Energy bounds for the spin-½ XX–Ising chain with random bonds

An infinite chain has spins Sₙ of length ½ (ħ = 1). A bond of type A adds SˣₙSˣₙ₊₁ + SʸₙSʸₙ₊₁ to H, and one of type B adds 0.75 SᶻₙSᶻₙ₊₁. Each bond is independently A with probability 1/4. Bound the ground-state energy per site, e.

Bounds are rounded outwards (lower ones down, upper ones up). Gaps come from the printed bounds.

Share each term equally among the windows of three spins that hold it. H is the sum of the windows' operators, so e is at least the mean of their lowest levels.

bonds | frequency | operator | lowest level
AA | 1/16 | 0.5 (Sˣ₁Sˣ₂ + Sʸ₁Sʸ₂) + 0.5 (Sˣ₂Sˣ₃ + Sʸ₂Sʸ₃) | −√2/4 ≈ −0.3536
AB | 3/16 | 0.5 (Sˣ₁Sˣ₂ + Sʸ₁Sʸ₂) + 0.375 Sᶻ₂Sᶻ₃ | −√73/32 ≈ −0.2670
BA | 3/16 | 0.375 Sᶻ₁Sᶻ₂ + 0.5 (Sˣ₂Sˣ₃ + Sʸ₂Sʸ₃) | −√73/32 ≈ −0.2670
BB | 9/16 | 0.375 Sᶻ₁Sᶻ₂ + 0.375 Sᶻ₂Sᶻ₃ | −0.1875

So e ≥ −0.2277.

On four spins equal shares give −0.2236. Shares may depend on the word, if they still add up along the chain. These optimized and rounded ones do better:

bonds | frequency | operator | lowest level
AAA | 1/64 | 0.25 (Sˣ₁Sˣ₂ + Sʸ₁Sʸ₂) + 0.5 (Sˣ₂Sˣ₃ + Sʸ₂Sʸ₃) + 0.25 (Sˣ₃Sˣ₄ + Sʸ₃Sʸ₄) | −√2/4 ≈ −0.3536
AAB | 3/64 | 0.25 (Sˣ₁Sˣ₂ + Sʸ₁Sʸ₂) + 0.5 (Sˣ₂Sˣ₃ + Sʸ₂Sʸ₃) + 0.25 Sᶻ₃Sᶻ₄ | −0.3004
ABA | 3/64 | 0.25 (Sˣ₁Sˣ₂ + Sʸ₁Sʸ₂) + 0.25 Sᶻ₂Sᶻ₃ + 0.25 (Sˣ₃Sˣ₄ + Sʸ₃Sʸ₄) | −√17/16 ≈ −0.2577
ABB | 9/64 | 0.25 (Sˣ₁Sˣ₂ + Sʸ₁Sʸ₂) + 0.5 Sᶻ₂Sᶻ₃ | −√2/8 ≈ −0.1768
BAA | 3/64 | 0.25 Sᶻ₁Sᶻ₂ + 0.5 (Sˣ₂Sˣ₃ + Sʸ₂Sʸ₃) + 0.25 (Sˣ₃Sˣ₄ + Sʸ₃Sʸ₄) | −0.3004
BAB | 9/64 | 0.25 Sᶻ₁Sᶻ₂ + 0.5 (Sˣ₂Sˣ₃ + Sʸ₂Sʸ₃) + 0.25 Sᶻ₃Sᶻ₄ | −√5/8 ≈ −0.2795
BBA | 9/64 | 0.5 Sᶻ₂Sᶻ₃ + 0.25 (Sˣ₃Sˣ₄ + Sʸ₃Sʸ₄) | −√2/8 ≈ −0.1768
BBB | 27/64 | 0.75 Sᶻ₂Sᶻ₃ | −0.1875

So e ≥ −0.2139.

From above, cut the chain into blocks in symmetrized ground states, so that cut bonds average to zero. For example, open blocks have ground energies −0.500 for A, −0.188 for B, −1.118 for AAA, −0.826 for AAB, −1.017 for ABA, −0.722 for ABB, −0.625 for BAB and −0.563 for BBB. Cuts chosen from left to right, each after seeing the bonds of the longest allowed block and the next bond, give e ≤ −0.148 for blocks of up to 2 spins, −0.179 for 4, −0.190 for 6, −0.195 for 8 and −0.198 for 10.

In the optimized lower bounds below, each window may pass to the next any operator on their common spins, which can beat the shares printed above. A gap is the distance to −0.198, as a fraction of |e| ≈ 0.198.

spins | words | equal shares | gap | optimized | gap | time
3 | 4 | −0.2277 | 15% | −0.2277 | 15% | 0.08 s
4 | 8 | −0.2236 | 13% | −0.212 | 7.1% | 0.5 s
5 | 16 | −0.220 | 11% | −0.211 | 6.6% | 2 s
6 | 32 | −0.218 | 10% | −0.209 | 5.6% | 11 s

Hence −0.209 ≤ e ≤ −0.198. The lower bound comes from the optimized windows of six spins in this table, by a separate certificate that is not printed.